Quantum bond vibrations in a C₁₆H₁₄ skeleton with two six-membered rings

In a Su–Schrieffer–Heeger model without Coulomb terms, 16 π electrons in all, each of spin ½, move on 16 carbon atoms, bonded along 1–2–3–4–5–6–7–8–9–10–11–12–13–14–15–6, 5–16, 9–14. The one-electron matrix h has −t on each of the 17 bonds, and each t is the coordinate of its own untruncated oscillator, with the potential (t − 1)²/κ and the quantum ω. In units of an unstrained bond's hopping, κ = 0.5 and ω = 0.1. Enclose the ground energy E, counted from the free oscillators' zero-point energy.

Bounds are rounded outwards (lower ones down, upper ones up), and both terms of a bond's energy are rounded so as to lower it. The tables' gaps come from the printed numbers.

At t = 1, det(x + h) = (x² − x − 1)(x² + x − 1)(x¹² − 14x¹⁰ + 71x⁸ − 163x⁶ + 175x⁴ − 78x² + 9). The occupied Hückel levels are −2.367, −2.002, −1.618, −1.364, −1.242, −0.902, −0.618, −0.414, which before rounding give −21.055. A Lewis structure that doubles 1–2, 3–4, 5–16, 6–15, 7–8, 9–14, 10–11, 12–13, at t = 1.5, gives E ≤ −8·2.5 = −20.

At any geometry the electrons' energy is at least −tr|X|, with X = h − μ, and tr|X| ≤ tr(A + XA⁻¹X)/2 for every matrix A > 0. That is quadratic in the t's, so H lies above a set of softened harmonic oscillators. For μ = 0 and a diagonal A, each atom adds −A/2. A bond gains −ct², with c the mean of 1/A on its two atoms, and its ground energy is −c/(1 − κc) + (ω/2)(√(1 − κc) − 1).
A = 2, as in McClelland's bound, gives E ≥ −16·1 − 17(0.6667 + 0.0067) = −27.4478. Better, take A = 1.4 on the two atoms with one bond, 1.9 on the ten atoms with two bonds and 2.3 on the four atoms with three bonds:
one bond of type 1–2: c = 165/266, 1 − κc = 367/532, energy −0.8992 − 0.0085
one bond of type 1–3: c = 185/322, 1 − κc = 459/644, energy −0.8062 − 0.0078
six bonds of type 2–2: c = 10/19, 1 − κc = 14/19, energy −0.7143 − 0.0071
seven bonds of type 2–3: c = 210/437, 1 − κc = 332/437, energy −0.6326 − 0.0065
two bonds of type 3–3: c = 10/23, 1 − κc = 18/23, energy −0.5556 − 0.0058
So E ≥ −(2·1.4 + 10·1.9 + 4·2.3)/2 − 1·0.9077 − 1·0.814 − 6·0.7214 − 7·0.6391 − 2·0.5614 = −27.1466.

From above, relaxing the bonds to t = 1 + κp, with p the bond order, moves the levels to −3.05, −2.58, −2.16, −1.81, −1.64, −1.20, −0.89, −0.67, at an elastic cost of 3.483. From the unrounded levels, that determinant gives E ≤ −24.505, and mixing in states with one phonon and one electron–hole pair gives E ≤ −24.543 (20 ms). The unrounded levels' HOMO–LUMO gap goes from 0.829 to 1.347. The tables give upper minus lower bound relative to the upper bound's gain over Hückel, here 3.488. The choice A = |X|, with μ at the Fermi level, makes the inequality exact at one geometry. At the relaxed one its diagonal is 1.33, 1.82, 1.70, 1.67, 2.07, 2.02, 1.73, 1.72, 2.05, 1.71, 1.76, 1.77, 1.70, 2.07, 1.65, 1.22. The first two rows are worked above, and each later bound is a separate certificate with a full matrix A.
A | E ≥ | gap
a number | −27.4478 | 83%
by number of bonds | −27.1466 | 75%
|X| with every t ≈ 1.31 | −24.821 | 8.0%
|X| at the relaxed geometry | −24.670 | 3.6%
optimized (7 ms) | −24.669 | 3.6%

At the relaxed geometry the comparison potential touches the true one and is convex, so for classical nuclei that geometry is the global minimum (to 10⁻⁶ in energy). The optimized A leaves frequencies of 0.71 to 0.88 times ω. Against the determinant it loses 0.164, 0.66% of that in the potential's minimum and 99.34% in zero-point energy, while the phonon admixture gains 0.038. Uncertified:
bonds | Hückel p | relaxed t | mean t in the lower bound
1–2 | 0.87 | 1.46 | 1.45
2–3 | 0.48 | 1.20 | 1.21
3–4 | 0.80 | 1.42 | 1.42
4–5 | 0.45 | 1.19 | 1.19
5–6 | 0.37 | 1.17 | 1.17
5–16 | 0.81 | 1.43 | 1.42
6–7, 9–10 | 0.56 | 1.27 | 1.27
6–15 | 0.67 | 1.35 | 1.35
7–8 | 0.74 | 1.38 | 1.37
8–9, 13–14 | 0.55 | 1.27 | 1.27
9–14 | 0.51 | 1.27 | 1.26
10–11, 12–13 | 0.72 | 1.37 | 1.37
11–12 | 0.60 | 1.29 | 1.29
14–15 | 0.56 | 1.28 | 1.28

one change | range of relaxed t | E ≥, relaxed A | E ≥, optimized A | E ≤ | gap
ω = 0.03 | as above | −24.555 | −24.555 | −24.517 | 1.1%
ω = 0.3 | as above | −24.997 | −24.988 | −24.611 | 11%
ω = 0.5 | as above | −25.325 | −25.299 | −24.669 | 17%
ω = 1 | as above | −26.144 | −26.049 | −24.786 | 34%
κ = 0.1 | 1.04 to 1.09 | −21.779 | −21.779 | −21.749 | 4.3%
κ = 0.2 | 1.07 to 1.18 | −22.502 | −22.501 | −22.445 | 4.0%
κ = 0.3 | 1.10 to 1.27 | −23.224 | −23.224 | −23.142 | 3.9%
κ = 1.2 | 1.34 to 2.13 | −29.748 | −29.745 | −29.503 | 2.9%
κ = 1.5 | 1.40 to 2.43 | −31.937 | −31.934 | −31.654 | 2.6%